Barta bounds for the 4fφ level of SN²²⁺ at R = 0.8

An electron in ℝ³ has H = −½Δ − 16/r_A − 7/r_B in atomic units, with A and B fixed 0.8 apart. With ξ = (r_A+r_B)/0.8 and η = (r_B−r_A)/0.8, 4fφ is ρ³e^(3iφ)f(ξ)g(η), in cylindrical ρ and φ, where f has no node and g has no node. We enclose its energy E without any integral.

Bounds are rounded outwards (lower ones down, upper ones up). Gaps come from the printed bounds.

The atomic ψ = ρ³e^(3iφ)exp(−4r_A) has Hψ/ψ = −8 − 7/r_B, which has no floor. With both cusps, ρ³e^(3iφ)exp(−4r_A − (7/4)r_B) has Hψ/ψ = −305/32 − 7cos θ, where AB subtends θ at the electron, so −529/32 ≤ E ≤ −81/32.

For E = −(25/8)p², 2r_Ar_B(H−E) acts on fg as the sum of
X = −(ξ²−1)∂² − 8ξ∂ + p²(ξ²−1) − 18.4ξ and Y = −(1−η²)∂² + 8η∂ + p²(1−η²) − 7.2η.
X's lowest eigenvalue α and Y's lowest β grow with p and cancel at 4fφ, so α + β ≥ 0 at some p proves E ≥ −(25/8)p². By Barta's inequality they lie within the ranges of Xf/f and Yg/g for positive trial functions.

From below, take p = 2.13, t = (ξ−1)/(ξ+1) in [0,1), and f = (ξ+1)^(0.32) e^(−2.13ξ)h(t). Then Xf/f has the term (4.26×4.32 − 18.4)ξ ≥ 0.0032, and the rest is −2.6432 − 1.0624t − [t(1−t)²h″ + (4 − 9.88t − 2.64t²)h′]/h. Put h = exp(∫v dt) with v = 0.09. That makes the rest
−3.0032 − 0.1813t + 0.2538t² − 0.0081t³,
whose turning and end values are −3.0032 at t = 0, −3.0360 at 0.36 and −2.9388 at 1. Adding the ξ term's 0.0032, α ≥ −3.033.
Put g = exp(∫v dη) with v = 0.95 + 0.44η. Then Yg/g = 4.5369 − 7.2η − 4.5369η² − (1−η²)(1.3425 + 0.836η + 0.1936η²) + 8η(0.95 + 0.44η)
= 3.1944 − 0.436η + 0.132η² + 0.836η³ + 0.1936η⁴,
whose turning and end values are 3.1200 at η = −1, 3.3534 at −0.52, 3.0967 at 0.35 and 3.9200 at 1. So β ≥ 3.096, α + β ≥ 0.063, and E ≥ −(25/8)(2.13)² ≥ −14.178. Here and below, coefficients are shown rounded, but each step and value uses the exact ones.

From above, take p = 2.11, and f = (ξ+1)^(0.36) e^(−2.11ξ)h(t). Then Xf/f has the term (4.22×4.36 − 18.4)ξ ≤ −0.0008, and the rest is −2.9592 − 1.2096t − [t(1−t)²h″ + (4 − 9.72t − 2.72t²)h′]/h. Put h = exp(∫v dt) with v = 0.1. That makes the rest
−3.3592 − 0.2476t + 0.292t² − 0.01t³,
whose turning and end values are −3.3592 at t = 0, −3.4125 at 0.43 and −3.3248 at 1. Adding the ξ term's −0.0008, α ≤ −3.325.
Put g = exp(∫v dη) with v = 1 + 0.3η. Then Yg/g = 4.4521 − 7.2η − 4.4521η² − (1−η²)(1.3 + 0.6η + 0.09η²) + 8η(1 + 0.3η)
= 3.1521 + 0.2η − 0.8421η² + 0.6η³ + 0.09η⁴,
whose turning and end values are 1.6000 at η = −1, 3.1653 at 0.14, 3.1066 at 0.68 and 3.2000 at 1. So β ≤ 3.200, α + β ≤ −0.125, and E ≤ −(25/8)(2.11)² ≤ −13.91.

At p = 2.13, α's floor −3.033 becomes −3.71 without the coefficient 0.09. At p = 2.13, β's floor 3.096 becomes −3.68 without the coefficient 0.95 and −0.40 without the coefficient 0.44. Without (ξ+1)^(0.32), Xf/f would fall like −1.36ξ and give no bound.

Tuning p and the polynomials in the two exponents, of the listed degrees in t and η, gives these bounds on E. It starts from a fit to the finite-difference results below. The slack is how far the floors lie under α and β at the true p.
degrees | lower | upper | gap/(−E) | slack under α, β | time
0, 0 | −25.1 | −10.8 | 102% | 0.7, 10 | 4 ms
0, 1 | −16.6 | −13.6 | 21% | 0.7, 3 | 30 ms
1, 2 | −14.14 | −14.01 | 0.92% | 0.003, 0.08 | 80 ms
1, 3 | −14.088 | −14.052 | 0.26% | 0.003, 0.002 | 70 ms
2, 4 | −14.0854 | −14.0842 | 0.0085% | 0.0003, 0.0005 | 80 ms
3, 6 | −14.084915 | −14.084902 | 9.2×10⁻⁵% | 2×10⁻⁶, 3×10⁻⁶ | 0.1 s

Finite differences, uncertified, give E ≈ −14.0849 and α = −β ≈ −3.159. At degree 2, the best Yg/g touches its floor at −1.00 (weight 0.08) and 0.33 (weight 0.92), the weights being the Lagrange multipliers of the search for the highest floor. As a distribution these have ⟨η⟩ = 0.22 and ⟨η²⟩ = 0.18, against the true 0.22 and 0.15.